Temple's bound with a proved gap for a 12-site piece of the triangular lattice in the Hubbard model

The sites, with one orbital each, lie on a triangular grid:

   1   2   3       4
 5   6   7   8   9  10
  11      12

The 19 nearest-neighbour bonds are 1–2–3, 5–6–7–8–9–10, 1–5, 1–6, 2–6, 2–7, 3–7, 3–8, 4–9, 4–10, 5–11, 6–11, 7–12 and 8–12. The Hamiltonian is H = −t Σ hᵢⱼ + U Σ nᵢ↑nᵢ↓, where hᵢⱼ = Σσ (c†ᵢσ cⱼσ + h.c.) hops along a bond. Here t = 1 and U = 4, so energies are in units of t.

With five electrons and total spin 1/2, this finite lattice model has 8,580 multiplets, with energies E₀ ≤ E₁ ≤ …. We bound E₀ from both sides, using only products of the Hamiltonian with vectors.

Bounds are rounded outwards: lower ones (including Temple's ρ) down, and upper ones (the mean energies) up. Differences and percentages come from the printed numbers.

Temple's inequality says that a state with mean energy m and variance σ² gives E₀ ≥ m − σ²/(ρ − m), provided that m < ρ ≤ E₁. It follows from ⟨(H − E₀)(H − ρ)⟩ ≥ 0. A Ritz value for E₁ is an upper bound, so it can't serve as ρ. But the repulsion is positive, so no level Eⱼ falls as U grows, and at U = 0 all are known. The one-electron levels are −3.6660, −2.4896, −1.9299, −0.7837, 0, 0.1810, 0.7907, 1, 1.2055, 1.6261, 2 and 2.0660. Listing their occupations from the lowest up, the free doublets begin:

level | occupations | energy
E₀ | 221 | −14.2411
E₁ | 212 | −13.6814
E₂ | 2201 | −13.0949
E₃–E₄ | 2111 | −12.5352
E₅ | 122 | −12.5050

The free E₁ gives ρ = −13.682, but at U = 4 the best trial state has m = −12.8356351, which is above it. So start from E₃ ≥ −12.536 and raise U in steps, with the start and the steps planned from the numerical low spectrum up to the final U. Eⱼ ≥ x means that at most j levels lie below x, so finding i of them in a window under x leaves at most j − i below the window, there and at all larger U. Residuals verify each value to 10⁻⁴ (0.1 s in all, without the planning).

U | known | eigenvalues found below that | conclusion
1.15 | E₃ ≥ −12.536 | −12.5492 | E₂ ≥ −12.550
2.7 | E₂ ≥ −12.550 | −12.5607 | E₁ ≥ −12.561

So ρ = −12.561 is valid at U = 4, whereas such a chain from E₂ is estimated to end near −13.11. The trial states are Lanczos vectors grown from the free ground doublet, which has Σ⟨nᵢ↑nᵢ↓⟩ = 0.0365 + 0.0323 + 0.0308 + 2×0.0195 + 0.0485 + 0.0912 + 0.0773 + 0.0747 + 0.0532 + 0.0161 + 0.0148 = 0.5144, and so m ≈ −14.2411 + 4×0.5144. The tridiagonal matrix begins with −12.18, −2.56, 1.96, −0.52, −2.16 on its diagonal and 2.43, 3.24, 6.95, 4.95 beside it. Lehmann's bound is Temple's for the vector of the same Krylov space that makes it highest. Widths are shares of the 0.653 that m gains in all.

Lanczos steps | m ≥ E₀ | σ² | ρ − m | Temple | width | Lehmann | width
0 | −12.183 | 5.90 | −0.378 | no bound | – | no bound | –
1 | −12.762 | 0.564 | 0.201 | −15.57 | 430% | −15.39 | 402%
2 | −12.802 | 0.1416 | 0.241 | −13.39 | 90% | −13.27 | 72%
3 | −12.818 | 0.0443 | 0.257 | −13.00 | 28% | −12.95 | 20%
4 | −12.824 | 0.0250 | 0.263 | −12.920 | 15% | −12.877 | 8.1%
6 | −12.8307 | 0.0177 | 0.2697 | −12.897 | 10% | −12.850 | 3.0%
8 | −12.8340 | 0.00696 | 0.2730 | −12.860 | 4.0% | −12.8414 | 1.1%
10 | −12.8353 | 0.00174 | 0.2743 | −12.8417 | 0.98% | −12.8379 | 0.40%
12 | −12.83558 | 0.000309 | 0.27458 | −12.8368 | 0.19% | −12.83617 | 0.090%
15 | −12.8356351 | 0.0000173 | 0.2746351 | −12.835699 | 0.0098% | −12.835674 | 0.0060%

Taking E₀ ≈ −12.8356351, after three steps the upper bound is off by 0.018 and Temple's by 0.16. The inequality allows the admixed states to sit at ρ, 0.275 above E₀, while their typical excitation energy σ²/(m − E₀) is 0.0443/0.018 ≈ 2.5. The numerical E₁ ≈ −12.206 in place of ρ would narrow Temple's last bracket by a factor of 2.29. Temple's last bound is −12.835699, and Lehmann's best gives −12.835674 ≤ E₀ ≤ −12.8356351. This doublet is nondegenerate, with the next at least 0.2746351 higher.